Temple's bound for Li₆H₆²³⁺ as a hexagonal antiprism

Nuclei 1–6 (charge 1) are at height z = 0.3, 0.6 from the z axis, at azimuths 0°, 60°, …, 300°; nuclei 7–12 (charge 3) are at height z = −0.3, 0.6 from the z axis, at azimuths 30°, 90°, …, 330°. They are held fixed. An electron in ℝ³, at distances r₁, …, r₁₂ from them, has H = −½Δ − 1/r₁ − … − 1/r₆ − 3/r₇ − … − 3/r₁₂ in atomic units. We enclose its ground energy E from a trial function's mean ⟨H⟩ and variance σ².

Bounds are rounded outwards (lower ones down, upper ones up), and gaps come from the printed numbers. Each basis's ⟨H⟩ and Eckart's numerator are rounded up, and ρ and Eckart's denominator down.

The point group C₆v makes the sites within {1–6} and {7–12} equivalent. The distances, which the sums use unrounded, are
site | to 1–6 | to 7–12 | others' charge/distance, summed | ⟨H⟩ in its 1s orbital
1 | 0.6 (×2), 1.04 (×2), 1.2 | 0.676 (×2), 1.04 (×2), 1.31 (×2) | 25.3 | −17.5
7 | 0.676 (×2), 1.04 (×2), 1.31 (×2) | 0.6 (×2), 1.04 (×2), 1.2 | 24.7 | −28.2

The ground state has no node, so the group leaves it unchanged, and all trial functions below are invariant too. If ρ is at most the next level of that symmetry, then ⟨(H−E)(H−ρ)⟩ ≥ 0, so E ≥ ⟨H⟩ − σ²/(ρ − ⟨H⟩) once ⟨H⟩ < ρ. Birman–Schwinger with N Sturmian shells on each of the 12 sites and a bounded tail certifies these floors under the first three such levels:
N | lowest | second | third | time
2 | −50.9 | −39.2 | −38.0 | 20 ms
4 | −34.3 | −25.7 | −23.6 | 20 ms
6 | −33.2 | −24.7 | −21.8 | 30 ms
8 | −33.1 | −24.7 | −21.6 | 80 ms
12 | −33.1 | −24.6 | −21.6 | 0.8 s
15 | −33.01 | −24.58 | −21.54 | 2.6 s
So take ρ = −24.6.

As a first trial function u, add up
2e^(−5rᵢ²) for i = 1–6;
10e^(−5rᵢ²) + 6e^(−30rᵢ²) for i = 7–12.
With T = −½Δ and V = T − H, normalized u has ⟨T⟩ = 4.64, ⟨V⟩ = 36.43, ‖Tu‖² = 77.2, 2⟨Tu,Vu⟩ = 453.7 and ⟨V²⟩ = 1427.3. So ⟨H⟩ is in [−31.79, −31.78] and σ² = ‖Hu‖² − ⟨H⟩² ≈ 77.2 − 453.7 + 1427.3 − 1010.5, from unrounded integrals, is at most 40.3, which gives E ≥ −31.79 − 40.3/7.18 ≥ −37.5.

Now give each site Gaussians with exponents 0.25×2.5ʲ, j = 0–31 for s, 1–10 for p, 1–6 for d and 2–4 for f, and keep their combinations of that symmetry; the interval integrals take 30 s. Temple uses the Ritz vector, and Lehmann's bound is Temple's maximized over the basis, which grows in j or in angular momentum, whichever gives the smaller σ². The split is the percentage of σ² within 0.04 of a site, from 0.04 to 0.4, and beyond 0.4 (uncertified).
basis | size | ⟨H⟩ | σ² ≤ | split | Temple | Lehmann | its gap/(−E)
s, j≤3 | 8 | −31.44 | 52.0 | 30/51/19 | −39.1 | −38.3 | 21%
sp, j≤3 | 20 | −32.60 | 32.2 | 42/52/6 | −36.7 | −35.4 | 8.5%
sp, j≤6 | 38 | −32.94 | 18.6 | 83/13/4 | −35.2 | −34.6 | 5.0%
sp, j≤10 | 62 | −32.957 | 4.72 | 73/12/15 | −33.53 | −33.46 | 1.5%
sp, j≤15 | 72 | −32.957 | 1.66 | 23/34/43 | −33.16 | −33.10 | 0.43%
spd, j≤15 | 108 | −32.9908 | 0.379 | 91/5/4 | −33.036 | −33.030 | 0.12%
spd, j≤20 | 118 | −32.99080 | 0.0715 | 52/25/23 | −32.9994 | −32.9979 | 0.022%
spd, j≤25 | 128 | −32.99080 | 0.0395 | 13/46/41 | −32.9956 | −32.9944 | 0.011%
spdf, j≤25 | 152 | −32.991221 | 0.00797 | 47/31/22 | −32.99218 | −32.99208 | 0.0026%
spdf, j≤31 | 164 | −32.991221 | 0.00468 | 10/53/37 | −32.99178 | −32.99170 | 0.0015%
In the last row Temple's bound is 0.00468/8.39 ≈ 0.00056 under ⟨H⟩, and beats the Sturmian floor −33.01.

Raising the top exponent from 232831 to 2.3×10⁷ divides σ² by 5.3 and lifts Temple's bound by 0.037, while the unrounded ⟨H⟩ moves by 5×10⁻⁸. A missing cusp costs variance in proportion to (charge × ψ)² at the site. The best ψ has |ψ| = 0.27 at {1–6} and |ψ| = 1.3 at {7–12}, which, counting every site, predicts shares of <1% and 100%; within 0.04 of the sites, the row spd, j≤15 has 1% and 99%. In the row sp, j≤15, Lehmann's vector cuts Temple's error, measured from −32.991221, 1.6-fold although only 97% of it is the wanted state; 2% is the last row's second Ritz state, at −24.6.

Leaving out some of the 164 functions moves the two unrounded bounds as follows:
left out | ⟨H⟩ rises by | Lehmann falls by
j>10 | 5.3×10⁻⁵ | 0.16
exponents up to 0.625 | 2.9×10⁻⁶ | 2.9×10⁻⁵
p | 0.022 | 0.12
d | 0.0044 | 0.018
f | 0.00041 | 0.0023
those on {1–6} | 0.0026 | 0.0073
those on {7–12} | 0.39 | 1.1

The second level's floor from N = 2, −39.2, is under E itself and can't serve as ρ. With ρ = −25.7 from N = 4, Temple's last gap would be 0.00064 in place of 0.00056. Ignoring symmetry, ρ couldn't exceed the first excited level, about −29.31 (uncertified), which would widen the gap at least 2.2-fold. Lehmann's method with two levels under ρ = −21.6 gives E ≥ −32.99157. Its floor for the second level of this symmetry, with the second Ritz value, puts that level in [−24.5779, −24.5733], which is [8.4133, 8.4183] above E. By Eckart's inequality, at most (⟨H⟩ − E)/(ρ − E) ≤ 0.00035/8.39 ≤ 4.2×10⁻⁵ of the last Ritz vector's squared norm lies outside the true state. Altogether −32.99157 ≤ E ≤ −32.991221.